The order of the levels of a sum of inverse powers

In the continuum in three dimensions, H = −∇² + V(r) (ħ = 1, mass ½), with V(r) = −1/√r − 6/r. A level's label starts with its number of radial nodes plus one. In what order do the lowest levels come, and how short a proof does each step have?

Bounds are rounded outwards (lower ones down, upper ones up), and each staircase's heights away from the curve that it bounds, sometimes with an extra margin. Gaps between levels come from the printed numbers.

At a fixed energy ε, w = √r times the radial function obeys w″ = Qw in the variable ln r, with Q = (ℓ + ½)² + r²(V − ε). By Sturm's theorem its zeros count the sector's levels below ε, and raising Q can only remove zeros. So a staircase above Q can prove that one level is below ε, and a staircase below Q that the next is above. The table lists consecutive levels from a validated integration, with the running number of states, not counting spin. It then gives the gap to the next level, between the middles of their intervals and relative to the lower one's binding energy, a separating ε, and the fewest steps found for the two staircases, with at most 60 each and round radii.

level | E between | states | gap | ε | steps
1s | −10.65 and −10.64 | 1 | 71% | −4.2 | 4 + 3
1p | −3.1085 and −3.1084 | 4 | 1.6% | – | none found
2s | −3.0579 and −3.0578 | 5 | 48% | −2 | 7 + 3
1d | −1.5844 and −1.5843 | 10 | 1.5% | – | none found
2p | −1.5601 and −1.5600 | 13 | 1.3% | – | none found
3s | −1.5395 and −1.5394 | 14 | 35% | −1.09 | 8 + 4
1f | −1.0075 and −1.0074 | 21 | 1.4% | – | none found
2d | −0.9934 and −0.9933 | 26 | 1.3% | – | none found
3p | −0.9801 and −0.9800 | 29 | – | – | –

On a step of height ±k², let a be k times its length in ln r. Then y = w′/w becomes k(y + k tanh a)/(k + y tanh a) for +k², and k(y − k tan a)/(k + y tan a) for −k². A finite first step starts w at y = k, and the last step adds a zero if it's entered with y < −k. A wall is an infinitely high step, which starts w at zero or ends the count. Each row gives the radius where a step ends, its height (proved in interval arithmetic), a, the new y and the zeros so far. The proof itself uses unrounded a and y.

For 1s < −4.2, Q = 0.25 − 6r − r^(3/2) + 4.2r², and a staircase above Q must give at least one zero:
r | height | a | y | zeros
0.29 | 0.26 | – | 0.5099 | 0
1.45 | −1.29 | 1.828 | −6.829 | 0
2.55 | 8.19 | 1.616 | 3.473 | 1
∞ | wall | – | – | 1

For 1p > −4.2, Q = 2.25 − 6r − r^(3/2) + 4.2r², and a staircase below Q must give no zeros:
r | height | a | y | zeros
0.35 | 0.457 | – | 0.6760 | 0
2.1 | −0.604 | 1.393 | −0.6241 | 0
∞ | 5.128 | – | k ≈ 2.265 | 0

For 2s < −2, Q = 0.25 − 6r − r^(3/2) + 2r², and a staircase above Q must give at least two zeros:
r | height | a | y | zeros
0.15 | 0.26 | – | 0.5099 | 0
0.33 | −0.66 | 0.6405 | −0.06517 | 0
1.25 | −1.7 | 1.736 | 5.953 | 1
2.8 | −5.52 | 1.895 | −1.978 | 1
3.7 | −1.68 | 0.3613 | −5.831 | 1
5.9 | 20.14 | 2.094 | 5.672 | 2
∞ | wall | – | – | 2

For 1d > −2, Q = 6.25 − 6r − r^(3/2) + 2r², and a staircase below Q must give no zeros:
r | height | a | y | zeros
1.05 | 1.079 | – | 1.039 | 0
4.4 | −0.581 | 1.092 | −0.1186 | 0
∞ | 9.34 | – | k ≈ 3.056 | 0

For 3s < −1.09, Q = 0.25 − 6r − r^(3/2) + 1.09r², and a staircase above Q must give at least three zeros:
r | height | a | y | zeros
0.17 | 0.3 | – | 0.5477 | 0
0.38 | −0.8 | 0.7195 | −0.1535 | 0
1.45 | −2.1 | 1.941 | 2.815 | 1
2.25 | −7.9 | 1.235 | −1.353 | 1
6 | −11.1 | 3.268 | −1.872 | 2
7.4 | −4.5 | 0.4449 | −4.979 | 2
9.9 | 16.6 | 1.186 | 119.0 | 3
∞ | wall | – | – | 3

For 1f > −1.09, Q = 12.25 − 6r − r^(3/2) + 1.09r², and a staircase below Q must give no zeros:
r | height | a | y | zeros
1.95 | 1.97 | – | 1.404 | 0
2.75 | −0.57 | 0.2595 | 0.8055 | 0
7.1 | −2.34 | 1.451 | −2.214 | 0
∞ | 5.67 | – | k ≈ 2.381 | 0